Forces and potentials from energy bounds for ¹A₁ and ³A₁ in BH₃⁶⁺ (centred triangle, R = 1.25 bohr)

Two electrons move in the continuum around fixed nuclei: B, H(2) and H(3) form an equilateral triangle, at a distance R from H(1) at its centre, where R = 1.25. In atomic units Ĥ = h₁ + h₂ + 1/r₁₂, with h = −∇²/2 − 1/r_H(1) − 5/r_B − 1/r_H(2) − 1/r_H(3). Energies omit the nuclear repulsion, 2·1/1.25 + 5/1.25 + 1/2.165 + 2·5/2.165 ≈ 10.681. The point group is C2v, with H(1) at (0, 0, −0.63), B at (0, 0, 0.63), H(2) at (0, 1.08, −1.25) and H(3) at (0, −1.08, −1.25). In each of the sectors ¹A₁ (totally symmetric) and ³A₁, the levels are E₀ ≤ E₁ ≤ …, with each multiplet counted once. What does an enclosure of E₀ prove about the exact state?

Bounds are rounded outwards (lower ones and ρ down, upper ones up), and the factor 2λ + 2c − s is rounded up. Relative widths come from the printed numbers.

Certified lower bounds on the levels of h include −14.235 (1a₁), −5.721 (2a₁), −4.409 (3a₁) and −3.799 (4a₁). Their sums bound the levels of Ĥ, as the repulsion is positive. Bazley's projection, 1/r₁₂ ≥ (Q r₁₂ Q)⁻¹ with Q spanned by the pairs of 34 orbitals, restores part of it:

sector | some low configurations without repulsion | Bazley's E₀ ≥ | Bazley's E₁ ≥
¹A₁ | (1a₁)² −28.470, 1a₁ 2a₁ −19.956, 1a₁ 3a₁ −18.644 | −25.791 | −18.973
³A₁ | 1a₁ 2a₁ −19.956, 1a₁ 3a₁ −18.644, 1a₁ 4a₁ −18.034 | −19.050 | −17.666

A normalized ψ of K correlated Gaussians has λ = ⟨Ĥ⟩ and r = (Ĥ − λ)ψ. Even with half its kinetic energy, h is certified to stay above −30. So with T the electrons' kinetic energy and any s > 0, Ĥ + c ≥ (T + s)/2 for c = 60 + s/2. Given ρ ≤ E₁ and μ ≥ ⟨r|(Ĥ + c)⁻¹|r⟩, the weighted Temple inequality bounds λ − E₀ by ε = μ(ρ + c)/(ρ − λ). Where Bazley's bound on E₀ is closer, ε is the distance to that. The part χ of ψ orthogonal to the exact state lies above ρ and has ⟨χ|Ĥ − E₀|χ⟩ ≤ ε, so ‖χ‖² ≤ b = ε/(ρ − λ) and ⟨χ|T|χ⟩ ≤ τ = 2ε + (2λ + 2c − s)b. By hydrogen's inequality ⟨χ|1/r|χ⟩ ≤ ‖χ‖‖∇χ‖, its 1/r₁₂ is at most √(bτ), and its Σ1/r over both electrons twice that. For an operator A ≥ 0, √⟨A⟩ obeys the triangle inequality, so the exact mean lies between the two values (√⟨ψ|A|ψ⟩ ± √⟨χ|A|χ⟩)², once the larger is divided by 1 − b. Each step is rounded outwards, with μ covering the rounding of λ, and each ± has one more unit in its last digit for the rounding of the root before it.

¹A₁ has ρ = −18.973, s = 20 and c = 70. Some smaller bases give:

K | λ | μ | ε | b | τ | √(T in ψ) ± √τ | exact T
16 | −25.4877 | 0.00332 | 0.0261 | 0.00401 | 0.330 | 4.690 ± 0.576 | [16, 28]
32 | −25.48961 | 0.000288 | 0.00226 | 0.000347 | 0.0285 | 4.690 ± 0.170 | [20.4, 23.7]
64 | −25.489720 | 1.89×10⁻⁵ | 0.000148 | 2.28×10⁻⁵ | 0.00187 | 4.6899 ± 0.0434 | [21.58, 22.41]

At K = 128 (29 s), λ = −25.4897272 and μ = 1.35×10⁻⁶. Rounding up, ε = 0.0000106, b = 0.0000106/6.5167272 = 1.63×10⁻⁶, τ = 2·0.0000106 + 69.03·1.63×10⁻⁶ = 0.000134 and √(bτ) = 1.48×10⁻⁵.

A | mean in ψ | its root ± √(bound in χ) | exact mean | relative width
T | 21.99553 | 4.6899 ± 0.0117 | [21.88, 22.11] | 1.0%
1/r₁₂ | 2.810576 | 1.67648 ± 0.00386 | [2.797, 2.824] | 0.96%
Σ1/r_H(1) | 1.615287 | 1.27094 ± 0.00546 | [1.601, 1.630] | 1.8%
Σ1/r_B | 9.364982 | 3.06023 ± 0.00546 | [9.331, 9.399] | 0.73%
Σ1/r_H(2) | 0.927821 | 0.96323 ± 0.00546 | [0.917, 0.939] | 2.4%

³A₁ has ρ = −17.666, s = 20 and c = 70. Some smaller bases give:

K | λ | μ | ε | b | τ | √(T in ψ) ± √τ | exact T
32 | −19.029 | 0.00474 | 0.021 | 0.0155 | 1.32 | 3.83 ± 1.16 | [7, 26]
64 | −19.0312 | 0.000439 | 0.0169 | 0.0124 | 1.05 | 3.83 ± 1.04 | [7, 25]
128 | −19.03142 | 4.50×10⁻⁵ | 0.00173 | 0.00127 | 0.108 | 3.833 ± 0.330 | [12.2, 17.4]

At K = 256 (100 s), λ = −19.031436 and μ = 7.30×10⁻⁶. Rounding up, ε = 0.000280, b = 0.000280/1.365436 = 0.000206, τ = 2·0.000280 + 81.94·0.000206 = 0.0175 and √(bτ) = 0.00190.

A | mean in ψ | its root ± √(bound in χ) | exact mean | relative width
T | 14.6928 | 3.833 ± 0.134 | [13.6, 15.8] | 15%
1/r₁₂ | 0.86251 | 0.9287 ± 0.0437 | [0.78, 0.95] | 20%
Σ1/r_H(1) | 2.37505 | 1.5411 ± 0.0618 | [2.18, 2.57] | 16%
Σ1/r_B | 5.96082 | 2.4415 ± 0.0618 | [5.66, 6.27] | 10%
Σ1/r_H(2) | 1.20382 | 1.0972 ± 0.0618 | [1.07, 1.35] | 23%

The total energy E is E₀ ∈ [λ − ε, λ] plus the centres' own [10.6806, 10.6807]. The virial theorem gives the force on a uniform stretch, −R dE/dR = E + ⟨T⟩:

state | E | E + ⟨T⟩ | dE/dR | the frame tends to
¹A₁ | [−14.8092, −14.8090] | [7.0708, 7.3010] | [−5.85, −5.65] | expand
³A₁ | [−8.3512, −8.3507] | [5.2488, 7.4493] | [−6.0, −4.1] | expand

The exact means are ordered as follows.
T: ³A₁ < ¹A₁
1/r₁₂: ³A₁ < ¹A₁
Σ1/r_H(1): ¹A₁ < ³A₁
Σ1/r_B: ³A₁ < ¹A₁
Σ1/r_H(2): ¹A₁ < ³A₁